Ising model on the lattice of A15 chains, with J₁, J₂, J₃, J₄, J₄′ and h

The infinite lattice of A15 chains has sites (0,2,−1), (2,−1,0), (2,1,0), (0,2,1), (−1,0,2), (1,0,2), repeated with periods (4,0,0), (0,4,0) and (0,0,4), with metric R² = x² + y² + z². Each site has a spin σ = ±1, and H = Σ J σᵢσⱼ − Σ h σᵢ, counting each pair once, with couplings labelled by symmetry class.

class | R² | example | pairs per site
1 | 4 | (2,−1,0) to (2,1,0) | 1
2 | 6 | (2,1,0) to (0,2,1) | 4
3 | 14 | (−2,1,0) to (1,0,2) | 8
4 | 16 | (−2,1,0) to (2,1,0), no site at its midpoint | 2
4′ | 16 | (2,−3,0) to (2,1,0), a site at its midpoint | 1

Bound the ground-state energy per site, E₀, for (J₁, J₂, J₃, J₄, J₄′, h) = (−8, 4, −7, 9, 8, 4), (6, 2, 1, 1, 1, 3), (4, 3, 1, 1, −1, 23) and (3, −1, 1, 1, 1, 8).

With spatial averages M = ⟨σ⟩ and C = ⟨σᵢσⱼ⟩, the energy per site is E = J₁C₁ + 4J₂C₂ + 8J₃C₃ + 2J₄C₄ + J₄′C₄′ − hM. An inequality that holds in every state of a small cluster can be averaged over all the cluster's symmetry images. That makes it a linear constraint on these moments in any configuration, periodic or not. Below, a, b, c, … are the values on a cluster's sites, in order, and brackets give the classes of their pairs. Each step adds a constraint that the last optimum violates, and minimizes E again. The steps were picked from a wider search, with the final certificate known.

For (−8, 4, −7, 9, 8, 4), E = −4M − 8C₁ + 16C₂ − 56C₃ + 18C₄ + 8C₄′. Term by term, E ≥ −110 at the moments (M, C₁, C₂, C₃, C₄, C₄′) = (1, 1, −1, 1, −1, −1).
On the pair a (2,−3,0), b (2,1,0) [in class 4′], L₁ = ⟨(1−a)(1−b)⟩ = 1 − 2M + C₄′ ≥ 0. It was −2 at the last optimum; now linear programming gives E ≥ −106 at (0, 1, −1, 1, −1, −1).
On the triangle a (−2,1,0), b (2,1,0), c (0,2,3) [ac, bc in class 3; ab in 4], ⟨(a+b−c)²⟩ = 3 − 4C₃ + 2C₄ ≥ 1, as the sum is odd, so L₂ = 1 − 2C₃ + C₄ ≥ 0. It was −2; now E ≥ −70 at (0, 1, −1, 1, 1, −1).
On (−2,−1,0), (0,2,1), (1,0,2) [bc in 2; ab, ac in 3], (b+c−a)² ≥ 1 gives L₃ = 1 + C₂ − 2C₃ ≥ 0. It was −2; now E ≥ −50 at (0, 1, −1, 0, −1, −1).
On (2,−1,0), (2,1,0), (2,3,0) [ab, bc in 1; ac in 4′], (a−b+c)² ≥ 1 gives L₄ = 1 − 2C₁ + C₄′ ≥ 0. It was −2; now E ≥ −42 at (0, 0, −1, 0, −1, −1).
On (−2,1,0), (2,1,0), (0,2,1) [ac, bc in 2; ab in 4], (a+b+c)² ≥ 1 gives L₅ = 1 + 2C₂ + C₄ ≥ 0. It was −2; now E ≥ −38 at (0, 0, −1/3, 1/3, −1/3, −1).
The certificate is E + 38 = 2L₁ + 16L₂ + 12L₃ + 4L₄ + 2L₅ + 2(1 + C₄′), in which no term is negative. From above, a search of periodic cells suggests σ = −1 only at (1,0,−2), (1,4,−2), (−2,−1,0), (2,1,0), (2,3,0), (−2,5,0), (0,−2,1), (0,2,1), (3,0,2), (3,4,2), (0,−2,3), (0,2,3), with periods (4,0,4), (4,0,−4), (0,8,0) (24-site cell). Per cell 12 of 24, 64 of 96, 64 of 192, 32 of 48 and 24 of 24 pairs are antiparallel, which matches the optimum, so E₀ = −38.
Relative to the ordering energy (a uniformly random configuration’s energy minus this one’s), 38, the gap went 189%, 179%, 84%, 32%, 11%, 0, and dropping one constraint reopens it to 11% (L₁), 74% (L₂), 63% (L₃), 21% (L₄) or 11% (L₅). For general couplings the multipliers are h/2 on L₁, (4J₄ − 4J₂ − 4J₃)/3 on L₂, (4J₂ − 8J₃ − 4J₄)/3 on L₃, −J₁/2 on L₄, (4J₂ + 4J₃ + 2J₄)/3 on L₅ and (J₁ + 2J₄′ − h)/2 on (1 + C₄′). Varying h alone, the proof holds for 0 ≤ h ≤ 8.

For (6, 2, 1, 1, 1, 3), E = −3M + 6C₁ + 8C₂ + 8C₃ + 2C₄ + C₄′. With L₁ to L₅, E ≥ −22 at (1, −1, −1, −1, 1, 1).
On (2,−1,0), (2,1,0), (−1,0,2) [ab in 1; ac, bc in 3], (a+b+c)² ≥ 1 gives L₆ = 1 + C₁ + 2C₃ ≥ 0. It was −2; now E ≥ −14 at (1, −1, −1, 0, 1, 1).
On (2,1,0), (0,2,1), (1,0,2) [all pairs in class 2], (a+b+c)² ≥ 1 gives L₇ = 1 + 3C₂ ≥ 0. It was −2; now E ≥ −34/3 at (1, −1, −1/3, 0, −1/3, 1).
On (−2,1,0), (2,1,0) [in class 4], L₈ = ⟨(1−a)(1−b)⟩ = 1 − 2M + C₄ ≥ 0. It was −4/3; now E ≥ −32/3 at (1/3, −1, −1/3, 0, −1/3, −1/3).
On the sites of L₄, (a+b+c)² ≥ 1 gives L₉ = 1 + 2C₁ + C₄′ ≥ 0. It was −4/3; now E ≥ −28/3 at (1/3, −1, −1/3, 0, −1/3, 1).
On the tetrahedron a (2,−1,0), b (2,1,0), c (0,2,1), d (1,0,2) [ab in 1; ad, bc, bd, cd in 2; ac in 3], ⟨(a+b+c+d−1)²⟩ = 5 − 8M + 2C₁ + 8C₂ + 2C₃ ≥ 1, so L₁₀ = 2 − 4M + C₁ + 4C₂ + C₃ ≥ 0. It was −5/3; now E ≥ −76/9 at (1/27, −1/27, −1/3, −13/27, −1/3, −25/27).
On the sites of L₂, (a+b+c)² ≥ 1 gives L₁₁ = 1 + 2C₃ + C₄ ≥ 0. It was −8/27; now E ≥ −25/3 at (0, −1/3, −1/3, −1/3, −1/3, −1/3).
On a (2,−1,0), b (2,1,0), c (0,2,1), d (1,0,2), e (3,0,2) [ab, de in 1; ad, ae, bc, bd, be, cd in 2; ac, ce in 3], ⟨(a+b+c+d+e)²⟩ = 5 + 4C₁ + 12C₂ + 4C₃ ≥ 1, so L₁₂ = 1 + C₁ + 3C₂ + C₃ ≥ 0. It was −2/3; now E ≥ −96/13 at (3/13, −7/13, −1/13, −3/13, −7/13, 1/13).
On the tetrahedron a (−2,1,0), b (2,1,0), c (0,−2,1), d (0,2,1) [ad, bd in 2; ac, bc in 3; ab, cd in 4], ⟨(a+b+c+d−1)²⟩ = 5 − 8M + 4C₂ + 4C₃ + 4C₄ ≥ 1, so L₁₃ = 1 − 2M + C₂ + C₃ + C₄ ≥ 0. It was −4/13; now E ≥ −7 at (0, −1, 0, 0, −1, 1).
The certificate is E + 7 = (7/4)L₆ + (1/4)L₈ + L₉ + (1/2)L₁₁ + (9/4)L₁₂ + (5/4)L₁₃. Take σ = −1 only at (−1,0,−2), (3,0,−2), (0,−2,−1), (−2,−1,0), (2,1,0), (−2,3,0), (2,5,0), (0,2,1), (1,0,2), (5,0,2), (0,−2,3), (0,2,5), with periods (4,4,4), (4,−4,4), (−4,4,4) (24-site cell). Per cell 24 of 24, 48 of 96, 96 of 192, 48 of 48 and 0 of 24 pairs are antiparallel, which matches the optimum, so E₀ = −7.
Relative to the ordering energy, 7, the gap went 214%, 100%, 62%, 52%, 33%, 21%, 19%, 5.5%, 0, and dropping one constraint reopens it to 33% (L₆), 29% (L₉), 2.4% (L₁₁), 19% (L₁₂) or 5.5% (L₁₃). Dropping just L₈ costs nothing. For general couplings the multipliers are (2J₁ − 4J₂ + 8J₃ − 4J₄ − 4J₄′ + h)/4 on L₆, (6J₁ − 4J₂ − 24J₃ + 12J₄ − 12J₄′ − h)/4 on L₈, J₄′ on L₉, (4J₄ − h)/2 on L₁₁, (2J₁ + 4J₂ − 8J₃ + 4J₄ − 4J₄′ − h)/4 on L₁₂ and (4J₂ + 24J₃ + 12J₄′ + 3h − 6J₁ − 12J₄)/4 on L₁₃. Varying J₃ alone, the proof holds for 19/24 ≤ J₃ ≤ 25/24.

For (4, 3, 1, 1, −1, 23), E = −23M + 4C₁ + 12C₂ + 8C₃ + 2C₄ − C₄′. With L₁ to L₁₃, E ≥ −94/5 at (1, 1/5, 3/5, −3/5, 1, 1).
On (2,1,0), (0,2,1) [in class 2], L₁₄ = ⟨(1−a)(1−b)⟩ = 1 − 2M + C₂ ≥ 0. It was −2/5; now E ≥ −47/3 at (2/3, −1/3, 1/3, −1/3, 1/3, 1).
On (2,−1,0), (2,1,0) [in class 1], L₁₅ = ⟨(1−a)(1−b)⟩ = 1 − 2M + C₁ ≥ 0. It was −2/3; now E ≥ −76/5 at (3/5, 1/5, 1/5, −3/5, 3/5, 1).
On (0,2,−1), (−2,−1,0), (1,0,2) [all pairs in class 3], (a+b+c)² ≥ 1 gives L₁₆ = 1 + 3C₃ ≥ 0. It was −4/5; now E ≥ −14 at (5/9, 1/9, 1/9, −1/3, 1/3, 1).
On the sites of L₁₂, ⟨(a+b+c+d+e−2)²⟩ = 9 − 20M + 4C₁ + 12C₂ + 4C₃ ≥ 1, so L₁₇ = 2 − 5M + C₁ + 3C₂ + C₃ ≥ 0. It was −2/3; now E ≥ −106/9 at (5/9, 1/9, 1/3, −1/3, 1/9, 1).
On a (0,2,−1), b (2,−1,0), c (2,1,0), d (0,2,1), e (−1,0,2) [ad, bc in 1; ac, cd, de in 2; ab, ae, bd, be, ce in 3], ⟨(a+b+c+d+e−2)²⟩ = 9 − 20M + 4C₁ + 6C₂ + 10C₃ ≥ 1, so L₁₈ = 4 − 10M + 2C₁ + 3C₂ + 5C₃ ≥ 0. It was −2; now E ≥ −54/5 at (1/5, −3/5, −1/10, −1/10, −2/5, 1).
On a (0,2,−1), b (2,−1,0), c (2,1,0), d (0,2,1), e (−1,0,2), f (1,0,2) [ad, bc, ef in 1; ac, bf, cd, cf, de, df in 2; ab, ae, af, bd, be, ce in 3], ⟨(a+b+c+d+e+f−1)²⟩ = 7 − 12M + 6C₁ + 12C₂ + 12C₃ ≥ 1, so L₁₉ = 1 − 2M + C₁ + 2C₂ + 2C₃ ≥ 0. It was −2/5; now E ≥ −32/3 at (1/3, −1/3, 0, 0, −1/3, 1).
The certificate is E + 32/3 = 2L₁₃ + (23/9)L₁₇ + (5/9)L₁₈ + (1/3)L₁₉ + (1 − C₄′). Take σ = −1 only at (0,−2,−1), (−2,−1,0), (2,1,0), (−2,3,0), (2,5,0), (0,2,1), (0,−2,3), (0,2,5), with periods (4,4,4), (4,−4,4), (−4,4,4) (24-site cell). Per cell 16 of 24, 48 of 96, 96 of 192, 32 of 48 and 0 of 24 pairs are antiparallel, which matches the optimum, so E₀ = −32/3.
Relative to the ordering energy, 32/3, the gap went 76%, 47%, 43%, 31%, 10%, 1.3%, 0, and dropping one constraint reopens it to 13% (L₁₃), 7.3% (L₁₇), 10% (L₁₈) or 1.3% (L₁₉). The simpler choice of σ = −1 only where y ≡ 1 mod 2 (6-site cell) has moments (1/3, 1, −1/3, −1/3, 1, 1), so the certificate's nonzero term is L₁₃ = 2/3, and it lies 2·(2/3) = 4/3 above the lower bound.

For (3, −1, 1, 1, 1, 8), E = −8M + 3C₁ − 4C₂ + 8C₃ + 2C₄ + C₄′. With L₁ to L₁₉, E ≥ −34/3 at (1/3, −1/3, 1, −1/3, −1/3, −1/3).
On (−2,1,0), (0,2,1), (1,0,2) [ab, bc in 2; ac in 3], (a−b+c)² ≥ 1 gives L₂₀ = 1 − 2C₂ + C₃ ≥ 0. It was −4/3; now E ≥ −306/37 at (11/37, −11/37, 13/37, −11/37, −15/37, −15/37).
On the tetrahedron a (1,0,−2), b (−2,−1,0), c (−2,1,0), d (1,0,2) [bc in 1; ab, ac, bd, cd in 3; ad in 4], ⟨(a+b+c+d−1)²⟩ = 5 − 8M + 2C₁ + 8C₃ + 2C₄ ≥ 1, so L₂₁ = 2 − 4M + C₁ + 4C₃ + C₄ ≥ 0. It was −40/37; now E ≥ −20/3 at (1/3, −1/3, 1/2, 0, −1/3, −1/3).
On a (0,2,−1), b (2,−1,0), c (2,1,0), d (2,3,0), e (1,0,2) [bc, cd in 1; ac, ad, be, ce in 2; ab, ae, de in 3; bd in 4′], ⟨(b+c+d−a−e)²⟩ = 5 + 4C₁ − 8C₂ − 2C₃ + 2C₄′ ≥ 1, so L₂₂ = 2 + 2C₁ − 4C₂ − C₃ + C₄′ ≥ 0. It was −1; now E ≥ −94/15 at (1/15, −1/15, 1/3, −1/3, −1/3, −13/15).
On a (−1,0,−2), b (1,0,−2), c (0,−2,−1), d (0,2,−1), e (−2,−1,0), f (2,−1,0), g (−2,1,0), k (2,1,0), l (0,−2,1), m (0,2,1), o (−1,0,2), p (1,0,2), add these lines, whose means follow the arrows:
  −(a + b + c + d + e + f + g + k + l + m + o + p) → −12M
  af + ak + al + am + be + bg + bl + bm + cg + ck + co + cp + de + df + do + dp + em + ep + fm + fo + gl + gp + kl + ko → 24C₃
  ao + bp + cd + ef + gk + lm → 6C₄
Over 2¹² states the least sum is −10, so L₂₃ = 5 − 6M + 12C₃ + 3C₄ ≥ 0. It was −2/5; now E ≥ −56/9 at (7/36, 1/18, 5/12, −1/6, −11/18, −11/18).
The certificate is E + 56/9 = (1/3)L₁ + (2/3)L₂₀ + (5/3)L₂₁ + (2/3)L₂₂ + (1/9)L₂₃. Take σ = −1 only where 3x + 3y + 4z ≡ 1, 2, 3, 6, 9, 11, 17, 19 mod 24 (36-site cell). Per cell 20 of 36, 48 of 144, 192 of 288, 40 of 72 and 32 of 36 pairs are antiparallel, and the moments are (1/9, −1/9, 1/3, −1/3, −1/9, −7/9), so E₀ = −56/9.
Relative to the ordering energy, 56/9, the gap went 82%, 33%, 7.1%, 0.71%, 0, and dropping one constraint reopens it to 1.8% (L₁), 13% (L₂₀), 17% (L₂₁), 7.1% (L₂₂) or 0.71% (L₂₃). The simpler choice of σ = −1 only where 2x + 3y + z ≡ 0, 1, 3 mod 8 (12-site cell) has moments (0, −1/3, 1/3, −1/3, −1/3, −1/3), so the certificate's nonzero term is L₁ = 2/3, and it lies (1/3)·(2/3) = 2/9 above the lower bound.

The searches whose results were kept took 2 s.